Weighted clusters for the transverse-field Ising ferromagnet on the J₁–J₂ diamond lattice, J = (−1, −0.8), h = 15

Spins 1/2 with Pauli matrices X, Y, Z sit on the infinite J₁–J₂ diamond lattice. Its 3D cell has two sites (A1, A2), and A2(1,0,0) is A2 shifted by (1,0,0) cells. Each cell's 16 bonds form two symmetry classes:
class 1, J₁ = −1: A1–A2, A1–A2(1,0,0), A1–A2(0,1,0), A1–A2(0,0,−1) (first neighbours, making a connected net)
class 2, J₂ = −0.8: A1–A1(1,0,0), A1–A1(0,1,0), A1–A1(0,0,1), A1–A1(1,−1,0), A1–A1(1,0,1), A1–A1(0,1,1), A2–A2(1,0,0), A2–A2(0,1,0), A2–A2(0,0,1), A2–A2(1,−1,0), A2–A2(1,0,1), A2–A2(0,1,1) (second neighbours, making separate nets)
H = Σ J ZᵢZⱼ − h Σ Xᵢ counts each bond once, with h = 15. Bound the ground-state energy per site, e.

Bounds are rounded outwards (lower ones down, upper ones up). Gaps and percentages come from the printed numbers.

Let z₁, z₂ be the means of ⟨ZZ⟩ over each class and x that of ⟨X⟩ over the sites. Then e = −2z₁ − 4.8 z₂ − 15x. A site's X term anticommutes with its half of its bonds, of norm 6.8. Their squares add, so e ≥ −√(15² + 6.8²) ≥ −16.4694.

Any state bounds e from above. These repeat a unit along the given cell vectors, perhaps with commuting or disjoint gates on top, so that interval arithmetic can evaluate them on the infinite lattice.
optimized unit | repeated by | e ≤
two unentangled spins | (1,0,0) (0,1,0) (0,0,1) | −15 + 10⁻⁶
two spins with 16 commuting gates exp(−iθSᶻSᶻ), one a bond, in local axes | (1,0,0) (0,1,0) (0,0,1) | −15.1140
one 16-site cluster | (2,−1,0) (1,0,2) (0,2,0) | −15.0504
one 16-site cluster joined by four 4-site gates | (2,0,0) (1,0,2) (1,−2,0) | −15.0761

For Anderson's cluster bound, spread one cell's total couplings, −4 for z₁, −9.6 for z₂ and −30 for x, over the matching terms in a cluster, to make an operator W. Averaged over its symmetry copies, ⟨W⟩ = 2e in the ground state, so e ≥ λ/2 for its lowest eigenvalue λ. The weights can be tuned, and other terms added with weights that cancel over equivalent places, since neither changes that average. These are six of 50 clusters tried with tuned weights, each the best trade-off of bound and simplicity in its size range, except V, picked as a weaker contrast:
I, A1 with four of its 16 neighbours: A1, A2, A2(1,0,0), A2(0,1,0), A2(0,0,−1)
II, a triangle with four of its 30 neighbours: A1, A2, A1(0,0,1), A2(1,0,0), A2(0,1,0), A2(1,0,1), A2(0,1,1)
III, a triangle with six of its 30 neighbours: A1, A2, A1(0,0,1), A2(1,−1,0), A2(−1,1,0), A2(1,0,0), A2(0,1,0), A2(1,0,1), A2(0,1,1)
IV, A1 with ten of its 16 neighbours: A1, A2, A2(1,0,0), A2(0,1,0), A2(0,0,−1), A1(1,−1,0), A1(−1,1,0), A1(1,0,1), A1(−1,0,−1), A1(0,1,1), A1(0,−1,−1)
V, a class-2 triangle with seven of its 32 neighbours and one further site: A1, A1(1,0,0), A1(1,0,1), A2(1,0,0), A1(0,1,0), A1(0,1,1), A1(1,1,1), A1(0,2,1), A1(0,0,1), A1(0,0,−1), A1(2,0,1)
VI, a triangle with ten of its 30 neighbours: A1, A2, A1(0,0,1), A1(−1,0,0), A1(0,−1,0), A2(0,0,1), A2(0,0,−1), A2(1,−1,0), A2(−1,1,0), A2(1,0,0), A2(0,1,0), A2(1,0,1), A2(0,1,1)

The table has certified lower bounds on e, with the number of free weights in brackets. The gap is from a row's best bound to the best trial state's energy, relative to that energy's magnitude, 15.1140.
cluster | sites | bonds by class | equal weights | tuned weights | added pair terms | added three-site terms | gap | seconds
I | 5 | 4+6 | −15.5910 | −15.5703 (1) | none free | none free | 3.0% | <0.1
II | 7 | 6+9 | −15.5131 | −15.4178 (6) | −15.4174 (14) | −15.4174 (51) | 2.0% | 0.5
III | 9 | 6+15 | −15.4624 | −15.3322 (9) | −15.3319 (24) | −15.3318 (101) | 1.4% | 2
IV | 11 | 10+18 | −15.4284 | −15.2816 (9) | −15.2809 (24) | −15.2809 (123) | 1.1% | 3
V | 11 | 3+24 | −15.5663 | −15.3585 (9) | −15.3258 (31) | −15.3248 (163) | 1.4% | 45
VI | 13 | 12+26 | −15.3807 | −15.2371 (18) | −15.2369 (68) | not run | 0.81% | 50
On VI, tuned weights close 54% of the gap from −15.3807 and added pair terms 0.075%.

Number the sites of IV from 1 to 11. Each row's terms share its weight evenly.
for | terms | equal weight | mean in a ground state of that W | tuned weight
z₁ | 1–2 | −0.4 | 0.155 | −1
z₁ | 1–3, 1–4, 1–5 | −1.2 | 0.181 | −3.1
z₁ | 3–6, 3–8, 4–7, 4–10, 5–9, 5–11 | −2.4 | 0.130 | 0.1
z₂ | 1–6, 1–7, 1–8, 1–9, 1–10, 1–11 | −3.2 | 0.170 | −9.6
z₂ | 2–3, 2–4, 2–5 | −1.6 | 0.166 | 0.1
z₂ | 3–4, 3–5, 4–5 | −1.6 | 0.175 | 0.1
z₂ | 6–8, 7–10, 9–11 | −1.6 | 0.142 | −0.1
z₂ | 6–11, 7–9, 8–10 | −1.6 | 0.137 | −0.1
x | 1 | −30/11 | 0.913 | −22.1
x | 2 | −30/11 | 0.963 | −0.4
x | 3, 4, 5 | −90/11 | 0.950 | −0.9
x | 6, 7, 8, 9, 10, 11 | −180/11 | 0.968 | −6.6
Equal weights let x be 0.913 on site 1 but 0.968 on the equivalent site 6. Tuning gives these two terms the weights −22 and −1.1, and both means become 0.966 in a mixture of the tuned W's lowest states. With these rounded weights, interval Cholesky factorization proves W ≥ −30.5639, so e ≥ −15.2820. The table's −15.2816 comes from a separate certificate, with the weights tuned to seven decimals.

The best lower bound is the table's entry for VI with added pair terms, whose certificate isn't printed. So −15.2369 ≤ e ≤ −15.1140, which is 0.1140 to 0.2369 below the unentangled state's −15. Quantum Monte Carlo on 1024 sites at temperature 1/10 gives an uncertified −15.1159 ± 0.0060.
uncertified mean | optimum of cluster VI | best trial state | difference × coefficient in e
z₁ | 0.0980 | 0.0427 | 0.1106
z₂ | 0.1025 | 0.0335 | 0.3312
x | 0.9699 | 0.9912 | −0.3195
The last column adds up to 0.1223, which differs from cluster VI's gap of 0.1229 as its optimum's means are only approximate.

Retuning cluster IV, without added terms, at other values of h gives these bounds, beside its uncertified means:
h | e ≥ | z₁ | z₂ | x
9 | −9.9089 | 0.48 | 0.49 | 0.74
11 | −11.5409 | 0.26 | 0.28 | 0.88
13 | −13.3713 | 0.15 | 0.17 | 0.94
17 | −17.2270 | 0.08 | 0.09 | 0.98
19 | −19.1903 | 0.06 | 0.08 | 0.98
23 | −23.1441 | 0.04 | 0.05 | 0.99
Used as a trial state at another h, the original ground state has energy e + (−x)(h − 15), which can't be below that row's bound. Since e ≤ −15.1140, h = 11 gives x ≥ (−11.5409 + 15.1140)/4 ≥ 0.893.